Ising trimerized chain, with J₁, J₂, J₃, J₄ and h

Each cell of an infinite trimerized chain has spins a, b and c, each ±1. A prime marks a spin of the previous cell. The energy is the sum over cells of w = J₁(ab + bc) + J₂ac′ + J₃ac + J₄(ab′ + bc′) − h(a + b + c). Bound the least energy per cell, E₀, over all sequences, for (J₁, J₂, J₃, J₄, h) = (1, 1, 2, 2, 1), (3, 5, 3, −4, 5) and (4, 3, 1, −4, 6).

A sequence is a walk v → v′ on 8 states, the last cell, and w(x) is the cost of appending x. For any function u, u(v′) − u(v) telescopes, so E₀ ≥ min [w + u(v′) − u(v)] over all steps. Any cycle's mean cost is an upper bound, and the best u reaches the minimum mean cycle.

For (1, 1, 2, 2, 1), no step is cheaper than appending ++− to +−−, so E₀ ≥ −1 − 2 − 4 − 1 = −8. Howard's policy iteration chooses one step p from each state, at first the cheapest. It keeps the best cycle, reroutes the states that miss it, and solves u(v) = w − (cycle mean) + u(v′) along p. The next round takes the steps of least w + u(v′). The table gives each round's p, after rerouting, and its u.

v | w(+++) | w(++−) | w(+−+) | w(+−−) | w(−++) | w(−+−) | w(−−+) | w(−−−) | p₁ | u₁ | p₂ | u₂ | p₃ | u₃
+++ | 6 | 2 | 0 | 0 | −4 | 0 | −6 | 2 | −−+ | −2 | +−− | 4/3 | −−+ | 0
++− | 0 | −4 | 2 | 2 | −6 | −2 | 0 | 8 | −++ | −4 | −++ | 0 | −++ | 0
+−+ | 2 | −2 | −4 | −4 | 0 | 4 | −2 | 6 | +−+ | 0 | +−− | −8/3 | +−− | 0
+−− | −4 | −8 | −2 | −2 | −2 | 2 | 4 | 12 | ++− | −8 | ++− | −10/3 | ++− | −2
−++ | 6 | 2 | 0 | 0 | −4 | 0 | −6 | 2 | −−+ | −2 | +−− | 4/3 | −−+ | 0
−+− | 0 | −4 | 2 | 2 | −6 | −2 | 0 | 8 | −++ | −4 | −++ | 0 | −++ | 0
−−+ | 2 | −2 | −4 | −4 | 0 | 4 | −2 | 6 | +−+ | 0 | +−− | −8/3 | +−− | 0
−−− | −4 | −8 | −2 | −2 | −2 | 2 | 4 | 12 | ++− | −8 | ++− | −10/3 | ++− | −2

Gaps are relative to the full range of the energy per cell, from the minimum to the maximum mean cycle, 18.
Round 1: repeating (+−+) gives E₀ ≤ −4. A worst step, +−+ → +−−, gives E₀ ≥ −4 − 8 = −12, a gap of 44%.
Round 2: repeating (−++ +−− ++−) gives E₀ ≤ −14/3. A worst step, +++ → −−+, gives E₀ ≥ −6 − 8/3 − 4/3 = −10, a gap of 30%.
Round 3: repeating (−++ −−+ +−− ++−) gives E₀ ≤ −6. Take u = u₃. Then no excess Δ = w + u(v′) − u(v) + 6 is negative:

v | u | Δ(+++) | Δ(++−) | Δ(+−+) | Δ(+−−) | Δ(−++) | Δ(−+−) | Δ(−−+) | Δ(−−−)
+++ | 0 | 12 | 8 | 6 | 4 | 2 | 6 | 0 | 6
++− | 0 | 6 | 2 | 8 | 6 | 0 | 4 | 6 | 12
+−+ | 0 | 8 | 4 | 2 | 0 | 6 | 10 | 4 | 10
+−− | −2 | 4 | 0 | 6 | 4 | 6 | 10 | 12 | 18
−++ | 0 | 12 | 8 | 6 | 4 | 2 | 6 | 0 | 6
−+− | 0 | 6 | 2 | 8 | 6 | 0 | 4 | 6 | 12
−−+ | 0 | 8 | 4 | 2 | 0 | 6 | 10 | 4 | 10
−−− | −2 | 4 | 0 | 6 | 4 | 6 | 10 | 12 | 18

Δ vanishes along +−− → ++− → −++ → −−+ → +−−, which repeats (++− −++ −−+ +−−), so E₀ = −J₃ − 2J₄ = −6. No other cycle ties. A cheapest fault, …(++− −++ −−+ +−−) ++− ++− −++ −−+ +−− (++− −++ −−+ +−−)…, pays 2 on ++− → ++−. Now vary h ≥ 0 alone. As E₀ is concave, certificates at the crossings and limits (not shown) prove the whole table.

a ground state | E₀ | range
(++− −++ −−+ +−−) | −6 | 0 ≤ h ≤ 3
(++−) | −3 − h | 3 ≤ h ≤ 6
(+++) | 9 − 3h | h ≥ 6

For (3, 5, 3, −4, 5), no step is cheaper than appending +−+ to ++−, so E₀ ≥ −6 − 5 + 3 − 8 − 5 = −21.

v | w(+++) | w(++−) | w(+−+) | w(+−−) | w(−++) | w(−+−) | w(−−+) | w(−−−) | p₁ | u₁ | p₂ | u₂ | p₃ | u₃
+++ | −9 | −11 | −3 | 7 | −13 | −3 | 5 | 27 | −++ | 0 | ++− | 0 | ++− | 20/3
++− | −11 | −13 | −21 | −11 | 5 | 15 | 7 | 29 | +−+ | −16 | +−+ | −5 | +−+ | 0
+−+ | −1 | −3 | 5 | 15 | −21 | −11 | −3 | 19 | −++ | −8 | −+− | 0 | −++ | 10/3
+−− | −3 | −5 | −13 | −3 | −3 | 7 | −1 | 21 | +−+ | −8 | +−+ | 3 | +−+ | 8
−++ | −9 | −11 | −3 | 7 | −13 | −3 | 5 | 27 | −++ | 0 | ++− | 0 | ++− | 20/3
−+− | −11 | −13 | −21 | −11 | 5 | 15 | 7 | 29 | +−+ | −16 | +−+ | −5 | +−+ | 0
−−+ | −1 | −3 | 5 | 15 | −21 | −11 | −3 | 19 | −++ | −8 | −+− | 0 | −++ | 10/3
−−− | −3 | −5 | −13 | −3 | −3 | 7 | −1 | 21 | +−+ | −8 | +−+ | 3 | +−+ | 8

Gaps are relative to the full range, 116/3.
Round 1: repeating (−++) gives E₀ ≤ −13. A worst step, +++ → ++−, gives E₀ ≥ −11 − 16 = −27, a gap of 36%.
Round 2: repeating (−+− +−+) gives E₀ ≤ −16. A worst step, +−+ → −++, gives E₀ ≥ −21, a gap of 13%.
Round 3: repeating (+−+ −++ ++−) gives E₀ ≤ −53/3. Take u = u₃. Then no excess Δ = w + u(v′) − u(v) + 53/3 is negative:

v | u | Δ(+++) | Δ(++−) | Δ(+−+) | Δ(+−−) | Δ(−++) | Δ(−+−) | Δ(−−+) | Δ(−−−)
+++ | 20/3 | 26/3 | 0 | 34/3 | 26 | 14/3 | 8 | 58/3 | 46
++− | 0 | 40/3 | 14/3 | 0 | 44/3 | 88/3 | 98/3 | 28 | 164/3
+−+ | 10/3 | 20 | 34/3 | 68/3 | 112/3 | 0 | 10/3 | 44/3 | 124/3
+−− | 8 | 40/3 | 14/3 | 0 | 44/3 | 40/3 | 50/3 | 12 | 116/3
−++ | 20/3 | 26/3 | 0 | 34/3 | 26 | 14/3 | 8 | 58/3 | 46
−+− | 0 | 40/3 | 14/3 | 0 | 44/3 | 88/3 | 98/3 | 28 | 164/3
−−+ | 10/3 | 20 | 34/3 | 68/3 | 112/3 | 0 | 10/3 | 44/3 | 124/3
−−− | 8 | 40/3 | 14/3 | 0 | 44/3 | 40/3 | 50/3 | 12 | 116/3

Δ vanishes along −++ → ++− → +−+ → −++, which repeats (++− +−+ −++), so E₀ = (6J₄ − 2J₁ − J₂ − J₃ − 3h)/3 = −53/3. No other cycle ties. A cheapest fault, …(++− +−+ −++) ++− +−+ −+− +−+ −++ (++− +−+ −++)…, pays 10/3 on +−+ → −+−. Now vary J₃ alone.

a ground state | E₀ | range
(+−+ −+−) | J₃ − 19 | J₃ ≤ 7/4
(++− +−+ −++) | (−50 − J₃)/3 | 7/4 ≤ J₃ ≤ 10
(++−) | −10 − J₃ | J₃ ≥ 10

For (4, 3, 1, −4, 6), no step is cheaper than appending +−+ to ++−, so E₀ ≥ −8 − 3 + 1 − 8 − 6 = −24.

v | w(+++) | w(++−) | w(+−+) | w(+−−) | w(−++) | w(−+−) | w(−−+) | w(−−−) | p₁ | u₁ | p₂ | u₂
+++ | −14 | −12 | −10 | 8 | −10 | −4 | 10 | 32 | +++ | 0 | ++− | 0
++− | −12 | −10 | −24 | −6 | 4 | 10 | 8 | 30 | +−+ | −14 | +−+ | −6
+−+ | −6 | −4 | −2 | 16 | −18 | −12 | 2 | 24 | −++ | −4 | −+− | 0
+−− | −4 | −2 | −16 | 2 | −4 | 2 | 0 | 22 | +−+ | −6 | +−+ | 2
−++ | −14 | −12 | −10 | 8 | −10 | −4 | 10 | 32 | +++ | 0 | ++− | 0
−+− | −12 | −10 | −24 | −6 | 4 | 10 | 8 | 30 | +−+ | −14 | +−+ | −6
−−+ | −6 | −4 | −2 | 16 | −18 | −12 | 2 | 24 | −++ | −4 | −+− | 0
−−− | −4 | −2 | −16 | 2 | −4 | 2 | 0 | 22 | +−+ | −6 | +−+ | 2

Gaps are relative to the full range, 40.
Round 1: repeating (+++) gives E₀ ≤ −14. A worst step, +++ → ++−, gives E₀ ≥ −12 − 14 = −26, a gap of 30%.
Round 2: repeating (−+− +−+) gives E₀ ≤ −18. Take u = u₂. Then no excess Δ = w + u(v′) − u(v) + 18 is negative:

v | u | Δ(+++) | Δ(++−) | Δ(+−+) | Δ(+−−) | Δ(−++) | Δ(−+−) | Δ(−−+) | Δ(−−−)
+++ | 0 | 4 | 0 | 8 | 28 | 8 | 8 | 28 | 52
++− | −6 | 12 | 8 | 0 | 20 | 28 | 28 | 32 | 56
+−+ | 0 | 12 | 8 | 16 | 36 | 0 | 0 | 20 | 44
+−− | 2 | 12 | 8 | 0 | 20 | 12 | 12 | 16 | 40
−++ | 0 | 4 | 0 | 8 | 28 | 8 | 8 | 28 | 52
−+− | −6 | 12 | 8 | 0 | 20 | 28 | 28 | 32 | 56
−−+ | 0 | 12 | 8 | 16 | 36 | 0 | 0 | 20 | 44
−−− | 2 | 12 | 8 | 0 | 20 | 12 | 12 | 16 | 40

Δ vanishes along −+− → +−+ → −+−, which repeats (+−+ −+−), so E₀ = J₃ + 2J₄ − 2J₁ − J₂ = −18. Other cycles, such as (++− +−+ −++), have no excess either. In all, 5 steps on 4 states lie on such cycles. The largest eigenvalue of their adjacency matrix is the root 1.3247 of x³ − x − 1, whose logarithm, 0.281, is the residual entropy per cell. Now vary h ≥ 0 alone.

a ground state | E₀ | range
(+−+ −+−) | −18 | 0 ≤ h ≤ 6
(++− +−+ −++) | −12 − h | 6 ≤ h ≤ 8
(+++) | 4 − 3h | h ≥ 8